Bounds on the magnetization curve of the spin-1 Heisenberg antiferromagnet on the frustrated bilayer kagome lattice, J = (1/2, 1, 1/2)

Spins 1 sit on the infinite frustrated bilayer kagome lattice. Its 2D cell has six sites (A1 to A6), and A3(−1,1) is A3 shifted by (−1,1) cells. Each cell's 27 bonds form three symmetry classes:
class 1, J₁ = 1/2: A1–A3, A1–A3(−1,1), A1–A5, A1–A5(0,1), A2–A4, A2–A4(1,−1), A2–A6, A2–A6(1,0), A3–A5, A3–A5(1,0), A4–A6, A4–A6(0,1) (in a layer, making separate nets)
class 2, J₂ = 1: A1–A4, A2–A3, A5–A6 (rungs, making dimers)
class 3, J₃ = 1/2: A1–A2, A1–A2(−1,1), A1–A6, A1–A6(0,1), A2–A5, A2–A5(1,0), A3–A4, A3–A4(1,−1), A3–A6, A3–A6(1,0), A4–A5, A4–A5(0,1) (diagonals between the layers, making a connected net)
H = Σ J Sᵢ·Sⱼ − h Σ Sᶻᵢ counts each bond once, with ħ = 1. Bound the ground-state energy per site e at every h ≥ 0, and the field h* at which all spins become polarized.

Decimal bounds and ranges are rounded outwards (lower ends down, upper ends up). Gaps come from the rounded bounds.

Let c₁, c₂, c₃ be the mean of ⟨S·S⟩ over each class, and m that of ⟨Sᶻ⟩. Then e = c₁ + (1/2)c₂ + c₃ − hm. A piece with total spin T has Tᶻ ≤ T, so any rising line under its levels, plotted against T, is an operator inequality in Tᶻ. Averaged over the piece's symmetry copies, it holds for these means in any state. S₁, S₂, … are a piece's spins as listed, and a sum of spins shares its letter with its quantum number.

The bond A1–A3 has levels −2, −1, 1 at T = 0, 1, 2, so c₁ ≥ max[−2, 2m − 2, 4m − 3].
The bond A1–A4 likewise gives c₂ ≥ max[−2, 2m − 2, 4m − 3].
The bond A1–A2 likewise gives c₃ ≥ max[−2, 2m − 2, 4m − 3].
(a) On the 6-site simplex {A1, A2, A3, A4, A5, A6}, T = S₁+…+S₆ gives (the sum of all pairs' products among S₁, S₂, S₃, S₄, S₅, S₆) = (1/2)T(T+1) − 6. Its lowest level for each T is −6, −5, −3, 0, 4, 9, 15 at T = 0, 1, 2, 3, 4, 5, 6, and Tᶻ averages to 6m. So
  6c₁ + 3c₂ + 6c₃ ≥ max[−6, 6m − 6, 12m − 7, 18m − 9, 24m − 12, 30m − 16, 36m − 21].

Minimizing e under these, with c₁ ≤ 1, c₂ ≤ 1, c₃ ≤ 1 and |m| ≤ 1, gives a broken line:
h | optimal c₁, c₂, c₃ | optimal m | e ≥
0 to 1 | 1/2, 1, −2 | 0 | −1
1 to 2 | 1, −1/3, −5/3 | 1/6 | −5/6 − (1/6)h
2 to 3 | 1, −1/3, −4/3 | 1/3 | −1/2 − (1/3)h
3 to 4 | 1, 0, −1 | 1/2 | −(1/2)h
4 to 5 | 1, 0, −1/3 | 2/3 | 2/3 − (2/3)h
5 to 6 | 1, 1/3, 1/3 | 5/6 | 3/2 − (5/6)h
above 6 | 1, 1, 1 | 1 | 5/2 − h
As e is concave in h, and its slope is at least −1, only the corners need proof, each by a positive combination of the inequalities. For example:
  h = 0: e = (1/2)(2c₁ + c₂ + 2c₃) ≥ −1
  h = 3: e = (1/2)(2c₁ + c₂ + 2c₃ − 6m) ≥ −3/2
  h = 6: e = (1/2)(2c₁ + c₂ + 2c₃ − 12m) ≥ −7/2

Trial states give upper bounds. In the cone state the spins have azimuth 0° at A1, 0° at A2, 0° at A3, 180° at A4, 180° at A5, 180° at A6 in every cell, and one polar angle θ. So e ≤ −(1/2) sin²θ + (5/2) cos²θ − h cos θ, which is least at cos θ = (1/6)h, up to 1.
State 1 has each class-2 bond at its lowest level with T = Tᶻ = 0: c₁ = 0, c₂ = −2, c₃ = 0 and m = 0, so e ≤ −1.
State 2 has each class-2 bond at its lowest level with T = Tᶻ = 1: c₁ = 1/4, c₂ = −1, c₃ = 1/4 and m = 1/2, so e ≤ −(1/2)h.
State 3 has all spins up: c₁ = 1, c₂ = 1, c₃ = 1 and m = 1, so e ≤ 5/2 − h.

The pieces are added one at a time below. Gaps are relative to 1.000, the size of the trial energy at h = 0. The last column is what the inequalities allow once e is at most the trial energy, before that is rounded.
h | e ≥ from bonds | with (a) | e ≤ | gap | m over its saturated value
0 | −5.000 | −1.000 | −1.000 (state 1) | 0% | ≤ 0.00
1 | −5.000 | −1.000 | −1.000 (state 1) | 0% | ≤ 0.17
2 | −5.000 | −1.167 | −1.000 (state 1) | 17% | ≤ 0.50
3 | −5.000 | −1.500 | −1.500 (state 2) | 0% | 0.33 to 0.50
4 | −5.000 | −2.000 | −2.000 (state 2) | 0% | 0.50 to 0.67
5 | −5.000 | −2.667 | −2.583 (cone) | 8.4% | 0.58 to 0.92

For 0 < h < 1 the lower bound meets state 1, which proves a magnetization plateau at m = 0. For 3 < h < 4 the lower bound meets state 2, which proves a magnetization plateau at m = 1/2, or 1/2 of saturation. Above h = 6 the lower bound equals the polarized state's energy, so h* ≤ 6. The cone is lower than that state up to h = 6. So h* = 6 exactly.